Moment hierarchy for the spin-1/2 Heisenberg model on a bond-depleted diamond lattice, J = (0.2, 0.2, 1)

Spins 1/2 sit on an infinite diamond lattice with 1/6 of its bonds removed. Its 3D cell has six sites (A1, A2, B1 to B4), and B3(0,1,0) is B3 shifted by (0,1,0) cells. Each cell's ten bonds form three symmetry classes:
class 1, J₁ = 0.2: B1–B2, B3–B4 (making dimers)
class 2, J₂ = 0.2: A1–B1, A1–B3(0,1,0), A2–B2(−1,0,0), A2–B4(0,−1,−1) (making three-site paths)
class 3, J₃ = 1: A1–B1(−1,0,0), A1–B3, A2–B2, A2–B4(0,0,−1) (making three-site paths)
H = Σ J Sᵢ·Sⱼ counts each bond once, with ħ = 1. Bound the ground-state energy per site, e.

Bounds and proved ranges are rounded outwards (lower ends down, upper ends up), and a tiny safety margin can shift even round values. Gaps and percentages come from the printed numbers.

Let c₁, c₂, c₃ be the means of ⟨S·S⟩ over each class. Then e = (1/15)c₁ + (2/15)c₂ + (2/3)c₃. Squares give a first bound. Their four-spin terms cancel by S×S = iS, and an unbonded pair is given its extreme S·S.
Let S be A1's spin, and L₂ the sum over B1, B3(0,1,0) and L₃ the sum over B1(−1,0,0), B3. For U = −2.09 S − 0.08 L₂ − 0.5 L₃ + iS×(0.16 L₂ + L₃) and V = 1.04 + S·(0.16 L₂ + L₃),
  0 ≤ U†·U + V² = 4.357675 + 1.2848 S·L₂ + 6.35 S·L₃ + 0.0256 L₂² + 0.32 L₂·L₃ + L₃².
On average S·L₂ = 2c₂, S·L₃ = 2c₃, L₂² ≤ 2, L₂·L₃ ≤ 1 and L₃² ≤ 2, so 2.5696 c₂ + 12.7 c₃ ≥ −6.728875.
Let S be B1's spin, and L₁ the spin of B2, L₂ the spin of A1 and L₃ the spin of A1(1,0,0). For U = −2.05 S − 0.5 L₁ − 0.09 L₂ − 0.5 L₃ + iS×(L₁ + 0.18 L₂ + 0.99 L₃) and V = 1.02 + S·(L₁ + 0.18 L₂ + 0.99 L₃),
  0 ≤ U†·U + V² = 4.192275 + 6.19 S·L₁ + 1.4094 S·L₂ + 6.1585 S·L₃ + L₁² + 0.36 L₁·L₂ + 1.985 L₁·L₃ + 0.0324 L₂² + 0.3573 L₂·L₃ + 0.985075 L₃².
On average S·L₁ = c₁, S·L₂ = c₂, S·L₃ = c₃, L₁² = 0.75, L₁·L₂ ≤ 0.25, L₁·L₃ ≤ 0.25, L₂² = 0.75, L₂·L₃ ≤ 0.25 and L₃² = 0.75, so 6.19 c₁ + 1.4094 c₂ + 6.1585 c₃ ≥ −1020953/160000.
Multiplying by 0.04727 and 0.01077 and adding gives e ≥ −0.3868 + R, with the remainder R = 0.0000004 c₁ − 0.00332 c₂ + 0.00002 c₃ (rounded away from zero). Since c₁ ≥ −3/4, c₂ ≤ 1/4 and c₃ ≥ −3/4, R ≥ −0.00085. So e ≥ −0.3877.

Any state bounds e from above. These repeat a unit along the given cell vectors, perhaps with commuting or disjoint gates on top, so that interval arithmetic can evaluate them on the infinite lattice.
optimized unit | repeated by | e ≤
six unentangled spins | (1,0,0) (0,1,0) (0,0,1) | −0.2166
six spins with 10 commuting gates exp(−iθSᶻSᶻ), one a bond, in local axes | (1,0,0) (0,1,0) (0,0,1) | −0.3444
one 12-site cluster | (1,0,0) (0,2,0) (0,1,1) | −0.3535
one 12-site cluster joined by three 4-site gates | (1,1,0) (1,−1,0) (0,0,1) | −0.3555

The matrix ⟨P†Q⟩ over any list of operators is positive semidefinite in every state. A ground state averaged over symmetries keeps its energy, so entries can be equated under translations and 4 point operations, and many vanish or coincide by spin symmetries and time reversal. Optimizing over the remaining entries, or moments, is a semidefinite program, whose dual certificate is verified in interval arithmetic. Lists are centred on A1 and B1, with 1 included, and reach is the sum of an operator's sites' distances from the centre, in bonds. For example, with A1, B1, B3 as sites 0 to 2, the matrix's real part, summed over components, includes
P \ Q | S₀ | S₁ | S₂ | iS₀×S₁ | iS₀×S₂
S₀ | 3/4 | c₂ | c₃ | −c₂ | −c₃
S₁ | c₂ | 3/4 | ⟨S₁·S₂⟩ | c₂ | 0
S₂ | c₃ | ⟨S₁·S₂⟩ | 3/4 | 0 | c₃
iS₀×S₁ | −c₂ | c₂ | 0 | 3/8 − (1/2)c₂ | (1/2)⟨S₁·S₂⟩
iS₀×S₂ | −c₃ | 0 | c₃ | (1/2)⟨S₁·S₂⟩ | 3/8 − (1/2)c₃

rung | operators added (how many at each centre) | moments | e ≥ | relative gap to −0.3555 | uncertified c₁, c₂, c₃ | seconds
1 | Sᵢ to reach 1 (5+4) | 10 | −0.6501 | 83% | −0.75, −0.75, −0.75 | <0.1
2 | Sᵢ to reach 3 (31+28) | 155 | −0.6501 | 83% | −0.75, −0.75, −0.75 | <0.1
3 | Sᵢ·Sⱼ on bonds to reach 3 (12+11) | 205 | −0.4657 | 31% | −0.57, −0.36, −0.57 | <0.1
4 | Sᵢ×Sⱼ on bonds to reach 3 (12+11) | 305 | −0.3731 | 5.0% | −0.36, −0.16, −0.49 | <0.1
5 | rank-2 SᵢSⱼ on bonds to reach 3 (12+11) | 305 | −0.3731 | 5.0% | −0.36, −0.16, −0.49 | <0.1
6 | products of spins two steps apart to reach 2 (42+33) | 626 | −0.3679 | 3.5% | −0.36, −0.13, −0.49 | 0.3
7 | three-spin products to reach 3 (56+44) | 1116 | −0.3663 | 3.0% | −0.34, −0.13, −0.49 | 1
8 | Sᵢ to reach 5 (111+109); Sᵢ×Sⱼ on bonds to reach 5 (32+29) | 4303 | −0.3640 | 2.4% | −0.31, −0.13, −0.49 | 29
Rank 2 is the symmetric traceless part of the tensor product, and pairs two steps apart get all three products. Three-spin products live on connected triples, as Sᵢ(Sⱼ·Sₖ) and Sᵢ·(Sⱼ×Sₖ). The levels of a two-arm star require 2c₃ ≥ −1, but rungs 1, 2 and 3 have −1.50, −1.50 and −1.14. Rung 4 has −0.98.

Starting from rung 7's −0.3663, each group of operators is either dropped or extended by one shell, and the extensions' gains were used to choose rung 8:
operators | e ≥ if dropped | next reach (how many) | moments | e ≥ if extended
Sᵢ | −0.3681 | 4 (63+60) | 2143 | −0.3650
Sᵢ·Sⱼ on bonds | −0.3663 | 5 (32+29) | 1482 | −0.3662
Sᵢ×Sⱼ on bonds | −0.3681 | 5 (32+29) | 1848 | −0.3650
rank-2 SᵢSⱼ on bonds | −0.3663 | 5 (32+29) | 2214 | −0.3663
products of spins two steps apart | −0.3673 | 4 (120+114) | 3026 | −0.3651
three-spin products | −0.3679 | 5 (72+72) | 2419 | −0.3661
Adding Sᵢ·Sⱼ on bonds gained 0.1844 at first, but none of that is lost by dropping them now.

Rung 8 raises the −0.3877 worked out above to −0.3640, with a separate certificate that isn't printed. So −0.3640 ≤ e ≤ −0.3555, which is 0.1389 to 0.1474 below the unentangled state's −0.2166. Quantum Monte Carlo on 1536 sites at temperature 1/40 gives an uncertified −0.3573 ± 0.0001, 79% of the way from the lower bound to the upper. Minimizing and maximizing a mean under rung 7 and e ≤ −0.3555 bounds it too.
symmetry-averaged mean | rung 8, uncertified | best trial state | proved range
c₁ | −0.311 | −0.213 | −0.449 to −0.138
c₂ | −0.130 | −0.110 | −0.237 to 0.008
c₃ | −0.489 | −0.490 | −0.501 to −0.448
S·S on A1–B2 (2 steps) | 0.106 | not run | −0.101 to 0.209
S·S on A1–B4 (2 steps) | 0.161 | not run | 0.048 to 0.229
S·S on A1–A2 (3 steps) | −0.070 | not run | −0.246 to 0.122
S·S on A1–B1(0,1,0) (3 steps) | −0.107 | not run | not run
S·S on A1–B2(0,1,0) (4 steps) | 0.105 | not run | not run

At other values of J₁, rung 7 and a state with commuting gates, its repeating unit and angles chosen afresh for each row, give these bounds, beside the rung's uncertified means:
J₁ | e ≥ | e ≤ | relative gap | c₁ | c₂ | c₃ | S·S on A1–B2
−0.4 | −0.3675 | −0.3533 | 4.0% | 0.17 | −0.15 | −0.49 | −0.12
−0.2 | −0.3564 | −0.3431 | 3.9% | 0.16 | −0.14 | −0.49 | −0.11
0 | −0.3463 | −0.3334 | 3.9% | −0.001 | −0.13 | −0.49 | 0.001
0.4 | −0.3904 | −0.3589 | 8.8% | −0.38 | −0.12 | −0.48 | 0.10
0.6 | −0.4169 | −0.3769 | 11% | −0.41 | −0.12 | −0.48 | 0.10
1 | −0.4756 | −0.4244 | 12% | −0.47 | −0.12 | −0.46 | 0.10